A hexomino in the magnetic field B = 2.5

· ■ · ·
· ■ ■ ■
■ ■ · ·

These unit squares have the origin at the picture's lower left corner. Bound the lowest eigenvalue λ₁ of the continuum (−i∇ − A)², with curl A = B and hard walls.

Bounds, including that on |A|, are rounded outwards (lower ones down, upper ones up). Percentages come from the printed bounds.

The flux is 2.5×6/2π = 2.39 quanta. Take A = B(−0.6y + 0.8, 0.4x − 0.7).

hull corner | A/B | squared
(4, 1) | (0.2, 0.9) | 0.85
(4, 2) | (−0.4, 0.9) | 0.97
(2, 3) | (−1, 0.1) | 1.01
(1, 3) | (−1, −0.3) | 1.09
(0, 1) | (0.2, −0.7) | 0.53
(0, 0) | (0.8, −0.7) | 1.13
(2, 0) | (0.8, 0.1) | 0.65

So |A| ≤ 1.07B, and by the triangle inequality no √λₙ moves faster than 1.07 per unit of B. If the bound so carried for level n exceeds Ritz value n − 1, Lehmann–Goerisch restores tight lower bounds below n. Each step thus spends at least one level. At B = 0, where Lehmann–Goerisch starts the chain from Liu's bound on a higher level, 7.7012 ≤ λ₁ ≤ 7.7025. Each row carries one bound to the next field, checks it against the Ritz value below it, and encloses λ₁ there.

at the old B | new B | carried bound | Ritz | λ₁
λ₁₉ ≥ 52.53 | 0.18 | (√52.53 − 0.1926)² ≥ 49.77 | λ₁₈ ≤ 49.36 | 7.702 to 7.704
λ₁₇ ≥ 49.03 | 0.3 | (√49.03 − 0.1284)² ≥ 47.24 | λ₁₆ ≤ 47.01 | 7.704 to 7.707
λ₁₅ ≥ 46.00 | 0.44 | (√46.00 − 0.1498)² ≥ 43.99 | λ₁₄ ≤ 43.65 | 7.708 to 7.711
λ₁₄ ≥ 43.38 | 0.5 | (√43.38 − 0.0642)² ≥ 42.53 | λ₁₃ ≤ 42.18 | 7.711 to 7.713
λ₁₃ ≥ 41.97 | 0.64 | (√41.97 − 0.1498)² ≥ 40.05 | λ₁₂ ≤ 39.44 | 7.717 to 7.720
λ₁₂ ≥ 39.17 | 0.82 | (√39.17 − 0.1926)² ≥ 36.79 | λ₁₁ ≤ 36.40 | 7.728 to 7.731
λ₁₁ ≥ 36.14 | 0.92 | (√36.14 − 0.107)² ≥ 34.86 | λ₁₀ ≤ 34.48 | 7.735 to 7.738
λ₁₀ ≥ 34.34 | 1.16 | (√34.34 − 0.2568)² ≥ 31.39 | λ₉ ≤ 31.06 | 7.755 to 7.758
λ₉ ≥ 30.90 | 1.54 | (√30.90 − 0.4066)² ≥ 26.54 | λ₈ ≤ 26.24 | 7.797 to 7.800
λ₈ ≥ 26.14 | 1.62 | (√26.14 − 0.0856)² ≥ 25.27 | λ₇ ≤ 25.07 | 7.807 to 7.810
λ₇ ≥ 24.91 | 2.12 | (√24.91 − 0.535)² ≥ 19.85 | λ₆ ≤ 19.73 | 7.883 to 7.886
λ₆ ≥ 19.70 | 2.36 | (√19.70 − 0.2568)² ≥ 17.48 | λ₅ ≤ 17.30 | 7.927 to 7.930
λ₅ ≥ 17.27 | 2.5 | (√17.27 − 0.1498)² ≥ 16.04 | λ₄ ≤ 15.28 | 7.9545 to 7.9573

After 13 steps with 1401 quintic functions (4.5 s), 7.9545 ≤ λ₁ ≤ 7.9573, a width of 1.1% of the magnetic shift, which is about 7.9573 − 7.7012 = 0.2561. Also 10.87 ≤ λ₂ ≤ 10.89 and 12.41 ≤ λ₃ ≤ 12.42. The Landau bound λ₁ ≥ B reaches 31% of λ₁, and the diamagnetic bound, which is the field-free 7.7012, reaches 97%. Uncertified, the field-free state has the position covariance C ≈ [0.148, 0.058; 0.058, 0.217], so its shift B² det C/tr C ≈ 0.492 in the best linear gauge is 1.92 times the true one.